Lattice gas on a chain with the infinite-range repulsion 81(2/3)ʳ, altered at short range

Each site of an infinite chain holds at most one classical particle, and every pair at distance r costs V(r) = 81(2/3)ʳ, except that V(4) = 36. Bound the least energy per site, E₀, over all configurations of density θ = 1/3, 2/5, 5/11 or 5/9.

Bounds, including those on the terms of a sum, are rounded outwards (lower ones down, upper ones up). Gaps come from the printed bounds.

Number the particles along the chain. The distance from one to its k-th successor is an integer with mean k/θ. If a potential U is convex, Jensen's inequality says that it costs least when that distance takes only the two nearest integers. Summing over k gives Hubbard's lower bound.

Here V = 54, 36, 24, 36, 32/3, 64/9, … is not convex, as its second difference is −112/3 at r = 4. The greatest convex U below V differs from it in U(4) = 52/3.

Another bound treats distances below R exactly, by a linear program over the frequencies of R-site windows. The positive tail can be dropped, or kept as a convex potential by extending it linearly inwards. For R = 5 the extension is 224/9, 64/3, 160/9 and 128/9 at r = 1, 2, 3 and 4, which leaves 262/9, 44/3, 56/9 and 196/9 for the windows. Hubbard's bound on the convex part is then added to theirs.

At θ = 1/3, k = 1 costs at least U(3) = 24 per particle. Each further step in k adds 3 to the distances, and all those terms add at least 10.105. The sum, times θ, gives E₀ ≥ 11.368. Particles at ⌊k/θ⌋ repeat 100 and have just these distances, at all of which U = V, so they are a ground state, and the same series, rounded up, gives E₀ ≤ 11.369.

At θ = 2/5, k = 1 to 2 cost at least (U(2) + U(3))/2 = 30 and U(5) ≥ 10.666 per particle. Each further 2 in k adds 5 to the distances, and all those terms add at least 6.167. The sum, times θ, gives E₀ ≥ 18.733. Particles at ⌊k/θ⌋ repeat 10100 and have just these distances, at all of which U = V, so they are a ground state, and the same series, rounded up, gives E₀ ≤ 18.734.

At θ = 5/11, k = 1 to 5 cost at least (4U(2) + U(3))/5 = 33.6, (3U(4) + 2U(5))/5 ≥ 14.6666, (2U(6) + 3U(7))/5 ≥ 5.6888, (U(8) + 4U(9))/5 ≥ 2.3176 and U(11) ≥ 0.9364 per particle. Each further 5 in k adds 11 to the distances, and all those terms add at least 0.6597. The sum, times θ, gives E₀ ≥ 26.304. The most even pattern, 10101010100 repeated, has E ≤ 31.396. Domains that repeat 110100101001010010 on 9/22 and 1101001010010 on 13/22 of the chain do better, with E ≤ 26.961. So Hubbard's bound leaves a gap of 2.4% of that energy. The table gives the lower bounds from windows, with their gaps.

R | tail dropped | tail kept
5 | 18.954 (30%) | 26.713 (0.92%)
6 | 23.075 (14%) | 26.794 (0.62%)
8 | 24.799 (8.0%) | 26.866 (0.35%)
10 | 25.948 (3.8%) | 26.929 (0.12%)

So 26.929 ≤ E₀ ≤ 26.961.

At θ = 5/9, k = 1 to 5 cost at least (U(1) + 4U(2))/5 = 39.6, (2U(3) + 3U(4))/5 = 20, (3U(5) + 2U(6))/5 ≥ 9.2444, (4U(7) + U(8))/5 ≥ 4.4246 and U(9) ≥ 2.1069 per particle. Each further 5 in k adds 9 to the distances, and all those terms add at least 1.9917. The sum, times θ, gives E₀ ≥ 42.982. The most even pattern, 110101010 repeated, has E ≤ 49.205. Repeating 110101101011010010 does better, with E ≤ 45.652. So Hubbard's bound leaves a gap of 5.8%.

R | tail dropped | tail kept
5 | 34.333 (25%) | 45.389 (0.58%)
6 | 39.666 (13%) | 45.455 (0.43%)
8 | 42.563 (6.8%) | 45.543 (0.24%)
10 | 44.202 (3.2%) | 45.621 (0.068%)

So 45.621 ≤ E₀ ≤ 45.652.

The linear programs took 0.3 s.